Building Bazley's bound for ¹A₁, ³A₁ and ³B₂ in HeH₅⁵⁺ (centred pentagon, R = 2 bohr)

Two electrons move in the continuum around fixed nuclei: He, H(2), H(3), H(4) and H(5) go round a regular pentagon, at a distance R from H(1) at its centre, where R = 2. In atomic units Ĥ = h₁ + h₂ + 1/r₁₂, with h = −∇²/2 − 1/r_H(1) − 2/r_He − 1/r_H(2) − 1/r_H(3) − 1/r_H(4) − 1/r_H(5). Energies omit the nuclear repulsion, 4·1/2 + 2/2 + 3·1/2.3511 + 2·2/2.3511 + 3·1/3.8042 + 2·2/3.8042 ≈ 7.817. The point group is C2v, with H(1) at (0, 0, −0.29), He at (0, 0, 1.71), H(2) at (0, 1.90, 0.33) and H(3) at (0, 1.18, −1.90) and the others placed by symmetry. In each of the sectors ¹A₁ (totally symmetric), ³A₁ and ³B₂ (transforming like y), the levels are E₀ ≤ E₁ ≤ …, with each multiplet counted once. Which configurations carry the lower bound on E₀?

Bounds are rounded outwards (lower ones down, upper ones up). Gaps and percentages come from the printed numbers.

The states of h below −1.23 are counted by the eigenvalues above 1 of its Birman–Schwinger kernel. Expanding that in 1710 Sturmians, with a bound on the rest, shows that eigenvalue number 24 is at most 0.98, so there are only 23: 10×a₁ + 6×b₂ + 5×b₁ + 2×a₂. Gaussian orbitals |i⟩ approximate those, and b₁ + 4×a₁ + a₂ + 2×b₂ more, marked °, allow for correlation. Bounds on their residuals prove h ≥ Σ eᵢ|i⟩⟨i| − 1.23(1 − P), where P projects on all 31. These are the main ones used below, with their radius about the centre of charge, their mean inverse distance from each kind of centre (which shows where they sit) and their e:

orbital | √⟨r²⟩ | ⟨1/r_H(1)⟩ | ⟨1/r_He⟩ | ⟨1/r_H(2)⟩ | ⟨1/r_H(3)⟩ | e
1a₁ | 1.72 | 0.62 | 1.79 | 0.46 | 0.29 | −3.956
2a₁ | 1.53 | 1.09 | 0.71 | 0.49 | 0.52 | −3.299
1b₂ | 1.98 | 0.58 | 0.46 | 0.70 | 0.42 | −2.826
3a₁ | 2.19 | 0.59 | 0.48 | 0.46 | 0.69 | −2.551
4a₁ | 2.3 | 0.74 | 0.42 | 0.67 | 0.40 | −2.355
2b₂ | 2.4 | 0.49 | 0.39 | 0.43 | 0.70 | −2.277
5a₁ | 3.0 | 0.39 | 0.56 | 0.36 | 0.28 | −1.807
3b₂ | 2.7 | 0.41 | 0.55 | 0.48 | 0.40 | −1.761
6a₁ | 2.7 | 0.56 | 0.51 | 0.37 | 0.38 | −1.756
4b₂ | 3.2 | 0.45 | 0.35 | 0.43 | 0.32 | −1.613
11a₁° | 2.7 | 0.70 | 0.82 | 0.42 | 0.43 | −1.076
12a₁° | 2.9 | 0.53 | 0.85 | 0.41 | 0.32 | −1.018
13a₁° | 3.0 | 0.58 | 0.75 | 0.41 | 0.35 | −0.907

Without repulsion a configuration has its bare energy, the sum of its e. A state with an electron outside P is only known to lie above −3.956 − 1.23 = −5.186, a ceiling on every bound from these orbitals. Bazley's projection restores part of the repulsion: by Cauchy–Schwarz, 1/r₁₂ is at least the operator that is (Q r₁₂ Q)⁻¹ on a set Q of configurations and 0 elsewhere, so that replacement lowers every level. A bound is set either by an eigenvalue of the matrix inside Q or by something left outside. Q starts from the lowest configuration. Each later step adds the lowest one outside if that holds the bound down, and otherwise the one that gains most at that step. The first few give a certificate: with their bare energies D on a diagonal and a rounded matrix M ≥ Q r₁₂ Q, completing squares in D + M⁻¹ − x leaves as many negative ones as there are eigenvalues below x. That is done with the exact M⁻¹ and shown rounded, without terms under 0.0005, and rounding M and x can leave it a little below the table's row for the same configurations. The conclusions use each table's last row, and not these short certificates.

¹A₁ has 14·15/2 (a₁⊗a₁) + 8·9/2 (b₂⊗b₂) + 6·7/2 (b₁⊗b₁) + 3·4/2 (a₂⊗a₂) = 168 configurations. From above, 256 correlated Gaussians give −7.0485, which leaves 0.8635 to recover from bare (1a₁)².

added to Q | its bare energy | bound set by | E₀ ≥ | recovered
(1a₁)² | −3.956 − 3.956 = −7.912 | 1a₁ 2a₁ | −7.255 | 76.1%
1a₁ 2a₁ | −3.956 − 3.299 = −7.255 | Q's matrix | −7.143 | 89.1%
1a₁ 5a₁ | −3.956 − 1.807 = −5.763 | Q's matrix | −7.134 | 90.1%
(2a₁)² | −3.299 − 3.299 = −6.598 | Q's matrix | −7.127 | 90.9%
1a₁ 12a₁° | −3.956 − 1.018 = −4.974 | Q's matrix | −7.121 | 91.6%
1a₁ 4a₁ | −3.956 − 2.355 = −6.311 | Q's matrix | −7.115 | 92.3%
1a₁ 13a₁° | −3.956 − 0.907 = −4.863 | Q's matrix | −7.113 | 92.5%
all 168 |  | Q's matrix | −7.085 | 95.8%

For the first three, with x = −7.135:

rows of M | rows of M⁻¹, to four decimals | diagonal of D + M⁻¹ − x
1.275  −0.411  −0.238 | 0.8556  0.1749  0.0798 | 0.0786
−0.411  2.017  −0.014 | 0.1749  0.5316  0.0190 | 0.4116
−0.238  −0.014  2.582 | 0.0798  0.0190  0.3948 | 1.7668

The quadratic form is about 1.767(v₃ + 0.045v₁ + 0.011v₂)² + 0.411(v₂ + 0.423v₁)² + 0.0014v₁². Outside Q nothing is below (2a₁)² at −6.598, so E₀ ≥ −7.135, against the table's −7.134.

³A₁ has 14·13/2 (a₁⊗a₁) + 8·7/2 (b₂⊗b₂) + 6·5/2 (b₁⊗b₁) + 3·2/2 (a₂⊗a₂) = 137 configurations. From above, 256 correlated Gaussians give −6.8085, which leaves 0.4465 to recover from bare 1a₁ 2a₁.

added to Q | its bare energy | bound set by | E₀ ≥ | recovered
1a₁ 2a₁ | −3.956 − 3.299 = −7.255 | Q's matrix | −6.845 | 91.8%
1a₁ 3a₁ | −3.956 − 2.551 = −6.507 | Q's matrix | −6.838 | 93.4%
2a₁ 3a₁ | −3.299 − 2.551 = −5.850 | Q's matrix | −6.835 | 94.1%
2a₁ 6a₁ | −3.299 − 1.756 = −5.055 | Q's matrix | −6.832 | 94.7%
1a₁ 4a₁ | −3.956 − 2.355 = −6.311 | Q's matrix | −6.830 | 95.2%
2a₁ 5a₁ | −3.299 − 1.807 = −5.106 | Q's matrix | −6.828 | 95.6%
2a₁ 11a₁° | −3.299 − 1.076 = −4.375 | Q's matrix | −6.826 | 96.1%
all 137 |  | Q's matrix | −6.817 | 98.1%

For the first three, with x = −6.837:

rows of M | rows of M⁻¹, to four decimals | diagonal of D + M⁻¹ − x
2.45  −0.51  0.29 | 0.4267  0.0676  −0.0378 | 0.0087
−0.51  3.04  −0.32 | 0.0676  0.3438  0.0335 | 0.6738
0.29  −0.32  2.70 | −0.0378  0.0335  0.3784 | 1.3654

The quadratic form is about 1.365(v₃ − 0.028v₁ + 0.025v₂)² + 0.673(v₂ + 0.102v₁)² + 0.0007v₁². Outside Q nothing is below 1a₁ 4a₁ at −6.311, so E₀ ≥ −6.837, against the table's −6.835.

³B₂ has 14·8 (a₁⊗b₂) + 6·3 (b₁⊗a₂) = 130 configurations. From above, 256 correlated Gaussians give −6.3520, which leaves 0.4300 to recover from bare 1a₁ 1b₂.

added to Q | its bare energy | bound set by | E₀ ≥ | recovered
1a₁ 1b₂ | −3.956 − 2.826 = −6.782 | Q's matrix | −6.385 | 92.3%
1a₁ 4b₂ | −3.956 − 1.613 = −5.569 | Q's matrix | −6.380 | 93.5%
1b₂ 4a₁ | −2.826 − 2.355 = −5.181 | Q's matrix | −6.376 | 94.4%
1a₁ 2b₂ | −3.956 − 2.277 = −6.233 | Q's matrix | −6.373 | 95.1%
2a₁ 2b₂ | −3.299 − 2.277 = −5.576 | Q's matrix | −6.371 | 95.6%
2a₁ 3b₂ | −3.299 − 1.761 = −5.060 | Q's matrix | −6.370 | 95.8%
4a₁ 4b₂ | −2.355 − 1.613 = −3.968 | Q's matrix | −6.369 | 96.0%
all 130 |  | Q's matrix | −6.360 | 98.1%

For the first three, with x = −6.379:

rows of M | rows of M⁻¹, to four decimals | diagonal of D + M⁻¹ − x
2.53  −0.38  −0.34 | 0.4073  0.0445  0.0398 | 0.0043
−0.38  3.36  0.13 | 0.0445  0.3029  −0.0073 | 1.1129
−0.34  0.13  3.33 | 0.0398  −0.0073  0.3047 | 1.5027

The quadratic form is about 1.503(v₃ + 0.027v₁ − 0.005v₂)² + 1.113(v₂ + 0.040v₁)² + 0.0014v₁². Outside Q nothing is below 1a₁ 2b₂ at −6.233, so E₀ ≥ −6.379, against the table's −6.376.

Taking out of the full Q every configuration with an orbital of one symmetry lowers the bounds by:

orbitals | ¹A₁ | ³A₁ | ³B₂
a₁ | 0.827 (to bare (1a₁)²) | 0.438 (to bare 1a₁ 2a₁) | 0.422 (to bare 1a₁ 1b₂)
b₂ | 0.007 | 0.001 | 0.422 (to bare 1a₁ 1b₂)
b₁ | 0.005 | under 0.001 | 0.001
a₂ | under 0.001 | under 0.001 | 0.001

The full bounds took 53 s. In the vector that attains each (uncertified), the slack comes from the projected repulsion and from replacing h by e. Those two parts reach from the unrounded bound up to that vector's own true energy, and so need not add up to the gap to the Gaussians' upper bound. That gap is also given relative to the ionization energy (the ion's ground energy, from a separate trial function, less this level's upper bound: −3.955 + 7.048 = 3.093 for ¹A₁, −3.955 + 6.808 = 2.853 for ³A₁, −3.955 + 6.352 = 2.397 for ³B₂).

sector | leading weights | true − projected repulsion | ⟨h₁ + h₂⟩ − bare | gap
¹A₁ | (1a₁)² 0.801, 1a₁ 2a₁ 0.179, (2a₁)² 0.010 | 0.7187 − 0.6746 = 0.0441 | 0.0037 | 0.0365 (1.2%)
³A₁ | 1a₁ 2a₁ 0.980, 1a₁ 3a₁ 0.013, 1a₁ 4a₁ 0.0022 | 0.4250 − 0.4207 = 0.0043 | 0.0037 | 0.0085 (0.30%)
³B₂ | 1a₁ 1b₂ 0.975, 1a₁ 2b₂ 0.018, 1a₁ 4b₂ 0.0022 | 0.4101 − 0.4038 = 0.0063 | 0.0028 | 0.0080 (0.33%)